Classical Heisenberg spins on the two-layer bcc(110) film, with J₁, J₁′, J₂ and J₂′

The infinite two-layer bcc(110) film consists of the integer points (x, y, z) with z = 0 or 1 and x + y + z even, with metric R² = x² + 2y² + 2z². Each site has a classical unit vector S in three dimensions, and H = Σ J Sᵢ·Sⱼ, counting each pair once, with couplings labelled by symmetry class.

class | R² | example | pairs per site
1 | 3 | (0,0,0) to (1,1,0), Δz = 0 | 2
1′ | 3 | (0,0,0) to (1,0,1), Δz = ±1 | 1
2 | 4 | (0,0,0) to (0,1,1), Δz = ±1 | 1
2′ | 4 | (0,0,0) to (2,0,0), Δz = 0 | 1

Bound the ground-state energy per site, E₀, for (J₁, J₁′, J₂, J₂′) = (−8, 3, −2, 5), (5, 2, 1, −5), (−3, 1, −1, −1) and (10, −4, 2, 9).

Decimal bounds are rounded outwards (lower ones down, upper ones up). The field that saturates the spins is rounded up, and gaps come from the printed bounds.

The Luttinger–Tisza method relaxes |S| = 1 on every site to ⟨|S|²⟩ = 1 on average. The energy is then a quadratic form in Fourier modes, so E₀ ≥ min λ(k), where λ is the lowest eigenvalue of Λ = ½ Σ J e^(ik·r), summed over the separations r from one sublattice to another. Here k·r = ux + vy, and the sublattices are those of (0,0,0) and (1,0,1). The nonzero upper entries are
Λ₁₁ = Λ₂₂ = 2J₁ cos u cos v + J₂′ cos 2u
Λ₁₂ = J₁′ cos u + J₂ cos v

Symmetric points of the zone, with some exact eigenvalues, are:
k₁ = (0°, 0°): 2J₁ − J₁′ − J₂ + J₂′, 2J₁ + J₁′ + J₂ + J₂′
k₂ = (90°, 90°): −J₂′ (×2)
k₃ = (0°, 180°): J₁′ + J₂′ − 2J₁ − J₂, J₂ + J₂′ − 2J₁ − J₁′

For (−8, 3, −2, 5), in terms of each class's mean C = ⟨Sᵢ·Sⱼ⟩, the energy per site is E = −16C₁ + 3C₁′ − 2C₂ + 5C₂′ ≥ −26. A squared sum of the spins a, b, c, … of a cluster is never negative, and averaging it over the cluster's symmetry images constrains these means. Brackets give the classes of its pairs. Elaborate squares can do better than simple ones, but are listed only where they match the best bound from λ.
On the triangle a (0,0,0), b (2,0,0), c (1,1,0) [ac, bc in class 1; ab in 2′], ⟨|a + b − 2c|²⟩ = 6 − 8C₁ + 2C₂′, so L₁ = 3 − 4C₁ + C₂′ ≥ 0.
On the tetrahedron a (0,0,0), b (2,0,0), c (1,1,0), d (1,0,1) [ac, bc in 1; ad, bd in 1′; cd in 2; ab in 2′], ⟨|a + b − c + d|²⟩ = 4 − 4C₁ + 4C₁′ − 2C₂ + 2C₂′, so L₂ = 2 − 2C₁ + 2C₁′ − C₂ + C₂′ ≥ 0.
On the tetrahedron a (0,0,0), b (1,1,0), c (1,0,1), d (0,1,1) [ab, cd in 1; ac, bd in 1′; ad, bc in 2], ⟨|b + d − a − c|²⟩ = 4 − 4C₁ + 4C₁′ − 4C₂, so L₃ = 1 − C₁ + C₁′ − C₂ ≥ 0.
On the sites of L₁, L₄ = ⟨|a + b − c|²⟩ = 3 − 4C₁ + 2C₂′ ≥ 0. So E + 51/4 = (5/2)L₁ + L₂ + L₃ + (3/4)L₄ ≥ 0.
In floating point, λ = −12, −5, 16 at the symmetric points. The least found is −12.0250, at k = (18.2°, 0°). A grid of N steps along each reciprocal period misses at most B(2π/N)²/8, where B sums bounds on Λ's second derivatives in those phases. With B = 57/2, the grids N = 8, 64, 8192 (refined only where needed, in interval arithmetic) have the least λ = −12, −12.0245, −12.0250, and so prove E₀ ≥ −14.2, −12.059, −12.0251, in 0.1 s.
Coplanar spins at azimuth k·r + φ on the site at r (one φ for each sublattice), with k = (18.2°, 0°), φ = (0°, 180°), all at polar angle 90° (as whenever none is given), have C = (0.94997, −0.94997, −1, 0.80489) and E ≤ −12.0249. So −12.0251 ≤ E₀ ≤ −12.0249. Relative to the size of the upper bound, the gaps were 116% (bonds), 6.0% (squares) and 0.0017% (Luttinger–Tisza, all from the grid and rounding). The lower bound used only ⟨|S|²⟩ = 1, so it holds for every mode. The uniform mode has eigenvalue −10, so at magnetization M, E ≥ −12.0251 + 2.0251M², and a field h ≥ 4.06, which adds −hM, saturates the spins.

For (5, 2, 1, −5), E = 10C₁ + 2C₁′ + C₂ − 5C₂′ ≥ −18.
On (0,0,0), (1,1,0), (1,0,1) [ab in 1; ac in 1′; bc in 2], ⟨|2a + b + c|²⟩ = 6 + 4C₁ + 4C₁′ + 2C₂, so L₅ = 3 + 2C₁ + 2C₁′ + C₂ ≥ 0. So E + 16 = L₅ + 8(1 + C₁) + 5(1 − C₂′) ≥ 0.
Here λ = 2, 5, −16 at the symmetric points. The least found is −16, at k₃.
Collinear spins with k = (0°, 180°), φ = (0°, 180°) have C = (−1, −1, 1, 1) and E = −16. So E₀ = −16. The gaps were 13% (bonds) and 0 (squares).

For (−3, 1, −1, −1), E = −6C₁ + C₁′ − C₂ − C₂′ ≥ −9. Better, E + 7 = L₃ + 5(1 − C₁) + (1 − C₂′) ≥ 0.
Here λ = −7, 1, 3 at the symmetric points. The least found is −7, at k₁.
Collinear spins with k = (0°, 0°), φ = (0°, 0°) have C = (1, 1, 1, 1) and E = −7. So E₀ = −7. The gaps were 29% (bonds) and 0 (squares).

For (10, −4, 2, 9), E = 20C₁ − 4C₁′ + 2C₂ + 9C₂′ ≥ −35.
On the sites of L₃, ⟨|a − b − c + d|²⟩ = 4 − 4C₁ − 4C₁′ + 4C₂, so L₆ = 1 − C₁ − C₁′ + C₂ ≥ 0.
On a (1,−1,0), b (0,0,0), c (2,0,0), d (1,0,1), e (0,1,1), f (2,1,1) [ab, ac, de, df in 1; bd, cd in 1′; ad, be, cf in 2; bc, ef in 2′; bf, ce in a further class 3, with R² = 8; ae, af in a further class 4, with R² = 11], ⟨|a + b + c + d + e + f|²⟩ = 6 + 8C₁ + 4C₁′ + 6C₂ + 4C₂′ + 4C₃ + 4C₄, so 3 + 4C₁ + 2C₁′ + 3C₂ + 2C₂′ + 2C₃ + 2C₄ ≥ 0. On a (1,−1,0), b (0,0,0), c (2,0,0), d (1,0,1), e (0,1,1), f (2,1,1) [ab, ac, de, df in 1; bd, cd in 1′; ad, be, cf in 2; bc, ef in 2′; bf, ce in 3; ae, af in 4], ⟨|3d + 2e + 2f − a − b − c|²⟩ = 20 + 28C₁ − 12C₁′ − 14C₂ + 10C₂′ − 8C₃ − 8C₄, so 10 + 14C₁ − 6C₁′ − 7C₂ + 5C₂′ − 4C₃ − 4C₄ ≥ 0. Adding these two with weights 2 and 1 cancels C₃ and C₄ and leaves L₇ = 16 + 22C₁ − 2C₁′ − C₂ + 9C₂′ ≥ 0. So E + 19 = 2L₆ + L₇ + (1 + C₂) ≥ 0.
Here λ = 27, −9, −17 at the symmetric points. The least found is −19, at k = (131.8°, 0°).
Coplanar spins with k = (131.8°, 0°), φ = (0°, 180°) have C = (−0.66653, 0.66653, −1, −0.11147) and E ≤ −18.9999. So −19 ≤ E₀ ≤ −18.9999. The gaps were 84% (bonds) and 0.00053% (squares, at the level of rounding).